Casimir inequalities for the spin-(1, 1, 1, ½) Heisenberg four-leg tube

Each cell n ∈ ℤ has spins aₙ, bₙ, cₙ and dₙ of lengths 1, 1, 1 and ½ (ħ = 1), and

H = Σₙ [aₙ·aₙ₊₁ + bₙ·bₙ₊₁ + cₙ·cₙ₊₁ + dₙ·dₙ₊₁ + aₙ·bₙ + aₙ·cₙ + bₙ·dₙ + cₙ·dₙ].

Bound the ground-state energy per cell, e, in exact rationals by adding angular momenta.

Bounds are rounded outwards (lower ones down, upper ones up), but a fraction's decimal after ≈ is rounded to the nearest. The gap and percentages come from the printed bounds, and the one after “at most” is rounded up.

Averaged over n, let x = ⟨aₙ·aₙ₊₁⟩, y = ⟨bₙ·bₙ₊₁ + cₙ·cₙ₊₁⟩/2, z = ⟨dₙ·dₙ₊₁⟩, u = ⟨aₙ·bₙ + aₙ·cₙ⟩/2 and v = ⟨bₙ·dₙ + cₙ·dₙ⟩/2, so that e = x + 2y + z + 2u + 2v. A block here is two groups of spins, with one coupling inside each and one between them. The pairs in a group of total length A add up to [A(A + 1) − Σs(s + 1)]/2, and groups of lengths A ≥ B have a scalar product in [−B(A + 1), AB]. A block's lowest level, averaged over its images under the lattice's symmetries, is a linear inequality on the means, and a linear program combines these.

Single bonds give x ≥ −2, y ≥ −2, z ≥ −3/4, u ≥ −2 and v ≥ −1, so e ≥ −2 − 4 − 3/4 − 4 − 2 = −51/4 = −12.75.

Blocks of three spins:
- a₂·(a₁ + a₃) ≥ −1×(2 + 1), so x ≥ −3/2 (the last optimum had −2).
- b₂·(b₁ + b₃) ≥ −1×(2 + 1), so y ≥ −3/2 (was −2).
- d₂·(d₁ + b₂) ≥ −½×(3/2 + 1), so z + v ≥ −5/4 (was −7/4).
- a₁·(b₁ + c₁) ≥ −1×(2 + 1), so u ≥ −3/2 (was −2).
- d₁·(b₁ + c₁) ≥ −½×(2 + 1), so v ≥ −3/4 (was −1).
Then e = x + 2y + (z + v) + 2u + v ≥ −3/2 − 3 − 5/4 − 3 − 3/4 = −19/2 = −9.5. An optimal point is x = −3/2, y = −3/2, z = −1/2, u = −3/2, v = −3/4.

Blocks of four spins:
- a₁·(b₁ + c₁ + a₂) ≥ −1×(3 + 1), so x + 2u ≥ −4 (was −9/2).
- a₂·(a₁ + b₂ + a₃) ≥ −1×(3 + 1), so 2x + u ≥ −4 (was −9/2).
- b₂·(b₁ + a₂ + b₃) ≥ −1×(3 + 1), so 2y + u ≥ −4 (was −9/2).
- d₂·(d₁ + b₂ + c₂) ≥ −½×(5/2 + 1), so z + 2v ≥ −7/4 (was −2).
Then e = (1/3)(x + 2u) + (1/3)(2x + u) + (2y + u) + (z + 2v) ≥ −4/3 − 4/3 − 4 − 7/4 = −101/12 ≈ −8.4167. An optimal point is x = −4/3, y = −4/3, z = −5/12, u = −4/3, v = −2/3.

Blocks of five spins:
- a₂·(a₁ + b₂ + c₂ + a₃) ≥ −1×(4 + 1), so x + u ≥ −5/2 (was −8/3).
- b₂·(b₁ + a₂ + d₂ + b₃) ≥ −1×(7/2 + 1), so 2y + u + v ≥ −9/2 (was −14/3).
- d₂·(d₁ + b₂ + c₂ + d₃) ≥ −½×(3 + 1), so z + v ≥ −1 (was −13/12).
Then e = (x + u) + (2y + u + v) + (z + v) ≥ −5/2 − 9/2 − 1 = −8. An optimal point is x = −3/2, y = −11/8, z = −1/4, u = −1, v = −3/4. Such blocks of six gain nothing in x, y, z, u and v alone.

All two-group blocks of up to six among nine consecutive spins (ordered a₁, b₁, c₁, d₁, a₂, …), with 18 unknowns, stay at −8.

From above, take products of blocks in which two groups at full length are coupled to their least total spin. The projection theorem gives the moments, and a bond between blocks has their product. Periods of 1 and 2 cells were searched.
- Single spins, repeated every two cells: point a₁, d₁, b₂, c₂ up and b₁, c₁, a₂, d₂ down. Then x = −1, y = −1, z = −1/4, u = −1 and v = −1/2, so e ≤ −25/4 = −6.25.
- Pairs: nothing lower was found.
- Up to four spins: nothing lower was found.

Numerically, weighted clusters of 9 spins certify e ≥ −8.287 (0.3 s for the best cluster tried), and a matrix-product state of bond dimension 32 certifies e ≤ −7.463 (2 s). The gap between the rational bounds −8 and −25/4 is 1.75, about 23% of |e| ≈ 7.463. By the numerical bounds, the rational lower bound's own error is at most 31% of that gap.

The matrix-product state has x = −1.136, y = −1.178, z = −0.300, u = −1.210 and v = −0.626 (uncertified). Its excess over −8, which includes its own error, is the sum of each inequality's slack times its multiplier:

inequality | slack | multiplier | product
x + u ≥ −5/2 | 0.154 | 1 | 0.154
2y + u + v ≥ −9/2 | 0.308 | 1 | 0.308
z + v ≥ −1 | 0.074 | 1 | 0.074

These products, from the rounded means, add up to 0.536.

With coupling J on the v bonds, e = x + 2y + z + 2u + 2Jv. Other blocks then matter too:
- d₂·(d₁ + d₃) ≥ −½×(1 + 1), so z ≥ −1/2.

J | optimal x, y, z, u, v | e ≥
0 to 1 | −3/2, −3/2, −1/2, −1, −1/2 | −7 − J
1 to 4 | −3/2, −11/8, −1/4, −1, −3/4 | −13/2 − (3/2)J